A particle on a graph of eight sites and nine bonds with four leads

A particle hops with amplitude −1 along the bonds 1–2, 1–3, 2–4, 3–4, 3–5, 4–6, 5–6, 6–7, 7–8, and along semi-infinite chains: one at site 3, two at site 6 and one at site 8. The graph's sites have energies ε, and the chains' sites 0. Is the bottom of the spectrum, E₀, a bound state below the band edge −2?
  (a) ε = (0, 0, 0, 0, 0, 0, 0, 0)
  (b) ε = (−1, 0, −1, 0, −1, 0, −1, 1)
  (c) ε = (1, 3, 3, 3, 0, 3, 3, 0)
  (d) ε = (1, 0, 1, 1, 1, 1, 1, 0)

Bounds are rounded outwards (lower ones down, upper ones up). Percentages come from the rounded numbers as printed.

(a) No hopping is positive, so for any positive ψ, H minus the ratios Hψ/ψ is a sum of squares. The least ratio is therefore a lower bound, even if ψ is not normalizable. Let ψ change by a factor x with each step out along a chain, where the ratio is then −x − 1/x. With x = 3/7 and ψ = (14, 14, 25, 25, 20, 30, 13, 6), Hψ on the graph is
  −14 − 25 = −39, −14 − 25 = −39, −14 − 25 − 20 − 75/7 = −488/7, −14 − 25 − 30 = −69, −25 − 30 = −55, −25 − 20 − 13 − 180/7 = −586/7, −30 − 6 = −36, −13 − 18/7 = −109/7
The least ratio is −293/105 there and −58/21 outside, so E₀ ≥ −293/105 ≥ −2.7905.

For an upper bound, take x = 3/7 and ψ = (3, 3, 5, 5, 4, 6, 3, 1). A chain at site i has the amplitudes ψᵢx, ψᵢx², …, which add ψᵢ²x²/(1 − x²) to the squared norm and −2ψᵢ²x/(1 − x²) to the energy. Over the chains Σψᵢ² = 98, so ⟨H⟩ = [−2(9 + 15 + 15 + 25 + 20 + 30 + 24 + 18 + 3) − 98·(21/20)]/[130 + 98·(9/40)] = −8418/3041 ≤ −2.7681. As that is below −2, the particle binds.

Hence −2.7905 ≤ E₀ ≤ −2.7681, a gap of 2.9% of the trial state's binding energy (2.7681 − 2 = 0.7681). Numerically (uncertified) E₀ ≈ −2.7732, so the lower bound has 77% of the slack.

(b) With x = 4/11 and ψ = (16, 10, 26, 16, 19, 17, 9, 3), Hψ is
  −16 − 10 − 26 = −52, −16 − 16 = −32, −26 − 16 − 16 − 19 − 104/11 = −951/11, −10 − 26 − 17 = −53, −19 − 26 − 17 = −62, −16 − 19 − 9 − 136/11 = −620/11, −9 − 17 − 3 = −29, 3 − 9 − 12/11 = −78/11
The least ratio is −951/286 there and −137/44 outside, so E₀ ≥ −951/286 ≥ −3.3252.

For an upper bound, take x = 1/3 and ψ = (5, 3, 8, 5, 6, 5, 3, 1). Over the chains Σψᵢ² = 115, so ⟨H⟩ = [−2(15 + 40 + 15 + 40 + 48 + 25 + 30 + 15 + 3) − 25 − 64 − 36 − 9 + 1 − 115·(3/4)]/[194 + 115·(1/8)] = −5450/1667 ≤ −3.2693. As that is below −2, the particle binds.

Hence −3.3252 ≤ E₀ ≤ −3.2693, a gap of 4.4% of the trial state's binding energy (3.2693 − 2 = 1.2693). Numerically E₀ ≈ −3.2746, so the lower bound has 91% of the slack.

(c) With x = 1 and ψ = (2, 1, 2, 2, 3, 3, 2, 3), Hψ is
  2 − 1 − 2 = −1, 3 − 2 − 2 = −1, 6 − 2 − 2 − 3 − 2 = −3, 6 − 1 − 2 − 3 = 0, −2 − 3 = −5, 9 − 2 − 3 − 2 − 6 = −4, 6 − 3 − 3 = 0, −2 − 3 = −5
The least ratio is −5/3 there and −2 outside, so E₀ ≥ −2. So nothing binds below the band. Long waves on a chain approach −2, so E₀ = −2.

(d) With x = 7/10 and ψ = (11, 15, 19, 20, 15, 28, 12, 9), Hψ is
  11 − 15 − 19 = −23, −11 − 20 = −31, 19 − 11 − 20 − 15 − 133/10 = −403/10, 20 − 15 − 19 − 28 = −42, 15 − 19 − 28 = −32, 28 − 20 − 15 − 12 − 196/5 = −291/5, 12 − 28 − 9 = −25, −12 − 63/10 = −183/10
The least ratio is −32/15 there and −149/70 outside, so E₀ ≥ −32/15 ≥ −2.1334.

For an upper bound, take x = 5/7 and ψ = (3, 4, 5, 5, 4, 7, 3, 2). Over the chains Σψᵢ² = 127, so ⟨H⟩ = [−2(12 + 15 + 20 + 25 + 20 + 35 + 28 + 21 + 6) + 9 + 25 + 25 + 16 + 49 + 9 − 127·(35/12)]/[153 + 127·(25/24)] ≤ −2.1080. As that is below −2, the particle binds.

Hence −2.1334 ≤ E₀ ≤ −2.1080, a gap of 24% of the trial state's binding energy (2.108 − 2 = 0.108). Numerically E₀ ≈ −2.1094, so the lower bound has 94% of the slack.